Checking a proposed bound for a multi-spin Ising model in a transverse field on a graph of five sites and six bonds

Each site has a spin ½ with Pauli matrices X, Y, Z, and a string is a product of these. A bound on the lowest eigenvalue E₀ is claimed by adding the numbered lines. Is the proof sound, and is the claim true?
  (a) H = −2Z₁Z₂Z₃ − 2Z₂Z₃Z₄ − 4X₁ − 3X₂ − 5X₃ − 4X₄ − 4X₅
    (1) −3X₂ ≥ −3
    (2) −4X₁ − 5X₃ − 2Z₁Z₂Z₃ ≥ −3√5, as these anticommute
    (3) −4X₄ − 2Z₂Z₃Z₄ ≥ −2√5, as these anticommute
    (4) −4X₅ ≥ −4
    Claim: E₀ ≥ −7 − 5√5
  (b) H = −Z₁Z₂Z₃ − Z₂Z₃Z₄ − X₁ − X₂ − X₃ − X₄ − 2X₅
    (1) −X₁ ≥ −1
    (2) −X₂ ≥ −1
    (3) −X₃ − Z₁Z₂Z₃ ≥ −√2, as these anticommute
    (4) −X₄ − Z₂Z₃Z₄ ≥ −√2, as these anticommute
    (5) −2X₅ ≥ −2
    Claim: E₀ ≥ −4 − 2√2
  (c) H = 4Z₁Z₂Z₃ + 4Z₂Z₃Z₄ − 3X₁ − 3X₂ − 3X₃ − 3X₄ − 2X₅
    (1) −3X₁ ≥ −3
    (2) −3X₂ ≥ −3
    (3) −3X₃ + 4Z₁Z₂Z₃ ≥ −5, as these anticommute
    (4) −3X₄ + 4Z₂Z₃Z₄ ≥ −5, as these anticommute
    (5) −2X₅ ≥ −2
    Claim: E₀ ≥ −18
  (d) H = −Z₁Z₂Z₃ − Z₂Z₃Z₄ − 2X₁ − 2X₂ − 2X₃ − 2X₄ − 2X₅
    (1) −2X₁ ≥ −2
    (2) −2X₂ ≥ −2
    (3) −2X₃ − Z₁Z₂Z₃ ≥ −√5, as these anticommute
    (4) −2X₄ − Z₂Z₃Z₄ ≥ −√5, as these anticommute
    (5) −2X₅ ≥ −2
    Claim: E₀ ≥ −6 − 2√5

Proved bounds are rounded outwards (lower ones down, upper ones up). Percentages come from the rounded numbers as printed.

(a) Line by line:
(1) (−3X₂)² = 9, so the minimum is −3.
(2) X₁ and X₃ commute, and leave the cross term 2(−4X₁)(−5X₃) = 40X₁X₃. The square is 45 + 40X₁X₃, so the minimum is −√85, not −3√5.
(3) (−4X₄ − 2Z₂Z₃Z₄)² = 20, so the minimum is −2√5.
(4) (−4X₅)² = 16, so the minimum is −4.
The left sides add up to H. With line (2) corrected, the argument proves only E₀ ≥ −3 − √85 − 2√5 − 4 = −7 − 2√5 − √85 ≥ −20.6917, against the claimed −7 − 5√5 ≈ −18.1803.

For an upper bound, start from the state with X₁ = X₂ = X₃ = X₄ = X₅ = 1. With c = cos θ and s = sin θ, U = exp(iθG/2) has U†PU = cP + i·sPG if P anticommutes with G. Apply U in turn for
  G = Z₁Z₂Y₃, c₁ = 40/41, s₁ = 9/41
  G = Z₂Z₃Y₄, c₂ = 40/41, s₂ = 9/41
Only products of the fixed strings have nonzero means in the starting state, so ⟨Z₁Z₂Z₃⟩ = s₁ = 9/41, ⟨Z₂Z₃Z₄⟩ = s₂ = 9/41, ⟨X₁⟩ = c₁ = 40/41, ⟨X₂⟩ = ⟨X₃⟩ = c₁c₂ = 1600/1681, ⟨X₄⟩ = c₂ = 40/41, ⟨X₅⟩ = 1. This gives ⟨H⟩ = −2·(9/41) − 2·(9/41) − 4·(40/41) − 3·(1600/1681) − 5·(1600/1681) − 4·(40/41) − 4 ≤ −20.2974. That is below the claimed bound, so the claim is false.

Hence −20.6917 ≤ E₀ ≤ −20.2974, a gap of 1.9% of the trial energy's depth below the spectrum's mean (at 0). Numerically (uncertified) E₀ ≈ −20.3355, so the lower bound has 90% of the slack.

(b) Line by line:
(1) (−X₁)² = 1, so the minimum is −1.
(2) (−X₂)² = 1, so the minimum is −1.
(3) (−X₃ − Z₁Z₂Z₃)² = 2, so the minimum is −√2.
(4) (−X₄ − Z₂Z₃Z₄)² = 2, so the minimum is −√2.
(5) (−2X₅)² = 4, so the minimum is −2.
The left sides add up to H. So the proof is sound, and E₀ ≥ −4 − 2√2 ≥ −6.8285.

For an upper bound, start from the state with X₁ = X₂ = X₃ = X₄ = X₅ = 1. Apply U in turn for
  G = Y₂Z₃Z₄, c₁ = 24/25, s₁ = 7/25
  G = Y₁Z₂Z₃, c₂ = 24/25, s₂ = 7/25
Then ⟨Z₁Z₂Z₃⟩ = s₂ = 7/25, ⟨Z₂Z₃Z₄⟩ = s₁ = 7/25, ⟨X₁⟩ = c₂ = 24/25, ⟨X₂⟩ = ⟨X₃⟩ = c₁c₂ = 576/625, ⟨X₄⟩ = c₁ = 24/25, ⟨X₅⟩ = 1. This gives ⟨H⟩ = −7/25 − 7/25 − 24/25 − 576/625 − 576/625 − 24/25 − 2 = −6.3232.

Hence −6.8285 ≤ E₀ ≤ −6.3232, a gap of 8.0% of the trial energy's depth below the spectrum's mean (at 0). Numerically E₀ ≈ −6.3402, so the lower bound has 97% of the slack.

(c) Line by line:
(1) (−3X₁)² = 9, so the minimum is −3.
(2) (−3X₂)² = 9, so the minimum is −3.
(3) (−3X₃ + 4Z₁Z₂Z₃)² = 25, so the minimum is −5.
(4) (−3X₄ + 4Z₂Z₃Z₄)² = 25, so the minimum is −5.
(5) (−2X₅)² = 4, so the minimum is −2.
The left sides add up to H. So the proof is sound, and E₀ ≥ −18.

For an upper bound, start from the state with X₁ = X₂ = X₃ = X₄ = X₅ = 1. Apply U in turn for
  G = Y₂Z₃Z₄, c₁ = 12/13, s₁ = −5/13
  G = Y₁Z₂Z₃, c₂ = 12/13, s₂ = −5/13
Then ⟨Z₁Z₂Z₃⟩ = s₂ = −5/13, ⟨Z₂Z₃Z₄⟩ = s₁ = −5/13, ⟨X₁⟩ = c₂ = 12/13, ⟨X₂⟩ = ⟨X₃⟩ = c₁c₂ = 144/169, ⟨X₄⟩ = c₁ = 12/13, ⟨X₅⟩ = 1. This gives ⟨H⟩ = 4·(−5/13) + 4·(−5/13) − 3·(12/13) − 3·(144/169) − 3·(144/169) − 3·(12/13) − 2 = −2658/169 ≤ −15.7278.

Hence −18 ≤ E₀ ≤ −15.7278, a gap of 14% of the trial energy's depth below the spectrum's mean (at 0). Numerically E₀ ≈ −15.8272, so the lower bound has 96% of the slack.

(d) Line by line:
(1) (−2X₁)² = 4, so the minimum is −2.
(2) (−2X₂)² = 4, so the minimum is −2.
(3) (−2X₃ − Z₁Z₂Z₃)² = 5, so the minimum is −√5.
(4) (−2X₄ − Z₂Z₃Z₄)² = 5, so the minimum is −√5.
(5) (−2X₅)² = 4, so the minimum is −2.
The left sides add up to H. So the proof is sound, and E₀ ≥ −6 − 2√5 ≥ −10.4722.

For an upper bound, start from the state with X₁ = X₂ = X₃ = X₄ = X₅ = 1. Apply U in turn for
  G = Z₁Z₂Y₃, c₁ = 40/41, s₁ = 9/41
  G = Z₂Z₃Y₄, c₂ = 40/41, s₂ = 9/41
Then ⟨Z₁Z₂Z₃⟩ = s₁ = 9/41, ⟨Z₂Z₃Z₄⟩ = s₂ = 9/41, ⟨X₁⟩ = c₁ = 40/41, ⟨X₂⟩ = ⟨X₃⟩ = c₁c₂ = 1600/1681, ⟨X₄⟩ = c₂ = 40/41, ⟨X₅⟩ = 1. This gives ⟨H⟩ = −9/41 − 9/41 − 2·(40/41) − 2·(1600/1681) − 2·(1600/1681) − 2·(40/41) − 2 ≤ −10.1487.

Hence −10.4722 ≤ E₀ ≤ −10.1487, a gap of 3.2% of the trial energy's depth below the spectrum's mean (at 0). Numerically E₀ ≈ −10.1677, so the lower bound has 94% of the slack.